The order of the low levels of two electrons on three charges 3/2 (equilateral triangle, R = 1 bohr)

Two electrons move in the continuum around fixed point charges: X(1), X(2) and X(3) form an equilateral triangle of side R, where R = 1. In atomic units Ĥ = h₁ + h₂ + 1/r₁₂, with h = −∇²/2 − (3/2)/r_X(1) − (3/2)/r_X(2) − (3/2)/r_X(3). Energies omit the Coulomb energy among the centres, 3·(9/4)/1 = 6.75. The point group is D3h, with X(1) at (0.58, 0, 0), X(2) at (−0.29, 0.50, 0) and X(3) at (−0.29, −0.50, 0). Levels are numbered 1¹A₁′, 2¹A₁′, … in each sector. How much of their order can be proved?

Bounds are rounded outwards (lower ones down, upper ones up). Gaps come from the printed numbers.

The states of h below −0.48 are counted by the eigenvalues above 1 of its Birman–Schwinger kernel. Expanding that in 1518 Sturmians, with a bound on the rest, shows that eigenvalue number 31 is at most 0.938, so there are only 30: 7×a₁′ + 6×e′ + 4×a₂″ + 3×e″ + a₂′. Gaussian orbitals |i⟩ approximate those, and 2×e′ + e″ + 2×a₁′ + a₂″ more allow for correlation. Bounds on their residuals prove h ≥ Σ eᵢ|i⟩⟨i| − 0.48(1 − P), where P projects on all 39. These are the main ones used below, with their radius about the centre of charge and their e:

orbital | √⟨r²⟩ | e
1a₁′ | 0.811 | −4.591
1e′ | 1.24 | −2.587
1a₂″ | 1.54 | −2.025
2a₁′ | 2.19 | −1.650
2e′ | 2.5 | −1.195
3e′ | 3.0 | −1.098
1e″ | 2.6 | −1.098
3a₁′ | 2.6 | −1.088
2a₂″ | 3.5 | −0.972
4a₁′ | 4.3 | −0.839

Without repulsion a configuration has its bare energy, the sum of its e. A state with an electron outside P is only known to lie above −4.591 − 0.48 = −5.071, a ceiling on every bound from these orbitals. Bazley's projection restores part of the repulsion: by Cauchy–Schwarz, 1/r₁₂ is at least the operator that is (Q r₁₂ Q)⁻¹ on a set Q of configurations and 0 elsewhere, so that replacement lowers every level. Here Q holds all 1521 products, and the true Ĥ in the same space gives upper bounds (37 s). Each gap is relative to the level's distance below the one-electron ion at −4.590.

level | leading configuration (uncertified) | its bare energy | lower | upper | gap
1¹A₁′ | (1a₁′)² 98% | −4.591 − 4.591 = −9.182 | −8.082 | −8.023 | 1.7%
1³E′ | 1a₁′ 1e′ 98% | −4.591 − 2.587 = −7.178 | −6.461 | −6.447 | 0.75%
1¹E′ | 1a₁′ 1e′ 93% | −4.591 − 2.587 = −7.178 | −6.217 | −6.158 | 3.8%
1³A₂″ | 1a₁′ 1a₂″ 97% | −4.591 − 2.025 = −6.616 | −5.976 | −5.964 | 0.87%
1¹A₂″ | 1a₁′ 1a₂″ 92% | −4.591 − 2.025 = −6.616 | −5.876 | −5.846 | 2.4%
1³A₁′ | 1a₁′ 2a₁′ 97% | −4.591 − 1.650 = −6.241 | −5.748 | −5.741 | 0.61%
2¹A₁′ | 1a₁′ 2a₁′ 91% | −4.591 − 1.650 = −6.241 | −5.687 | −5.662 | 2.3%
2³E′ | 1a₁′ 2e′ 69% | −4.591 − 1.195 = −5.786 | −5.353 | −5.339 | 1.9%
2¹E′ | 1a₁′ 2e′ 85% | −4.591 − 1.195 = −5.786 | −5.335 | −5.313 | 3.0%
3³E′ | 1a₁′ 3e′ 69% | −4.591 − 1.098 = −5.689 | −5.299 | −5.285 | 2.0%
3¹E′ | 1a₁′ 3e′ 82% | −4.591 − 1.098 = −5.689 | −5.283 | −5.262 | 3.1%
1³E″ | 1a₁′ 1e″ 90% | −4.591 − 1.098 = −5.689 | −5.275 | −5.262 | 1.9%
1¹E″ | 1a₁′ 1e″ 89% | −4.591 − 1.098 = −5.689 | −5.273 | −5.259 | 2.1%
2³A₁′ | 1a₁′ 3a₁′ 90% | −4.591 − 1.088 = −5.679 | −5.269 | −5.255 | 2.1%
3¹A₁′ | 1a₁′ 3a₁′ 89% | −4.591 − 1.088 = −5.679 | −5.267 | −5.251 | 2.4%
2³A₂″ | 1a₁′ 2a₂″ 88% | −4.591 − 0.972 = −5.563 | −5.225 | −5.216 | 1.4%
2¹A₂″ | 1a₁′ 2a₂″ 78% | −4.591 − 0.972 = −5.563 | −5.203 | −5.185 | 3.0%
3³A₁′ | 1a₁′ 4a₁′ 87% | −4.591 − 0.839 = −5.430 | −5.152 | −5.144 | 1.4%
4¹A₁′ | 1a₁′ 4a₁′ 77% | −4.591 − 0.839 = −5.430 | −5.134 | −5.119 | 2.8%

The same calculation puts every other level at −5.071 or above, so exactly 6·1 + 4·2 + 5·3 + 4·6 = 53 states lie lower, counting each level's spin and spatial degeneracy. The proved order is 1¹A₁′ < 1³E′ < 1¹E′ < 1³A₂″ < 1¹A₂″ < 1³A₁′ < 2¹A₁′ < 2³E′ < 2¹E′ < 3³E′ < {3¹E′, 1³E″, 1¹E″, 2³A₁′, 3¹A₁′} < 2³A₂″ < 2¹A₂″ < 3³A₁′ < 4¹A₁′, with overlapping enclosures in braces.

Separate Temple–Lehmann bounds with correlated Gaussians narrow 1¹A₁′ to [−8.0282202, −8.02821832], 1³E′ to [−6.4486607, −6.4486002], 1¹E′ to [−6.166755, −6.166538] and 2¹A₁′ to [−5.666628, −5.666610].

Where one configuration makes up at least half of both a triplet and a singlet of the same symmetry, the best of these enclosures test Hund's rule. The means are those of the pure configuration in each spin:

configuration | levels | ⟨r₁₂⟩ | ⟨1/r₁₂⟩ | singlet − triplet | lower level
1a₁′ 1e′ | 1³E′, 1¹E′ | 1.53, 1.18 | 0.756, 1.14 | [0.2818452, 0.2821227] | triplet
1a₁′ 1a₂″ | 1³A₂″, 1¹A₂″ | 1.71, 1.50 | 0.684, 0.864 | [0.088, 0.130] | triplet
1a₁′ 2a₁′ | 1³A₁′, 2¹A₁′ | 2.20, 2.15 | 0.527, 0.640 | [0.074372, 0.081390] | triplet
1a₁′ 2e′ | 2³E′, 2¹E′ | 2.41, 2.39 | 0.500, 0.539 | [0.004, 0.040] | triplet
1a₁′ 3e′ | 3³E′, 3¹E′ | 2.88, 2.87 | 0.419, 0.465 | [0.002, 0.037] | triplet
1a₁′ 1e″ | 1³E″, 1¹E″ | 2.52, 2.52 | 0.467, 0.483 | [−0.011, 0.016] | undecided
1a₁′ 3a₁′ | 2³A₁′, 3¹A₁′ | 2.54, 2.53 | 0.464, 0.479 | [−0.012, 0.018] | undecided
1a₁′ 2a₂″ | 2³A₂″, 2¹A₂″ | 3.34, 3.31 | 0.370, 0.412 | [0.013, 0.040] | triplet
1a₁′ 4a₁′ | 3³A₁′, 4¹A₁′ | 4.09, 4.08 | 0.304, 0.338 | [0.010, 0.033] | triplet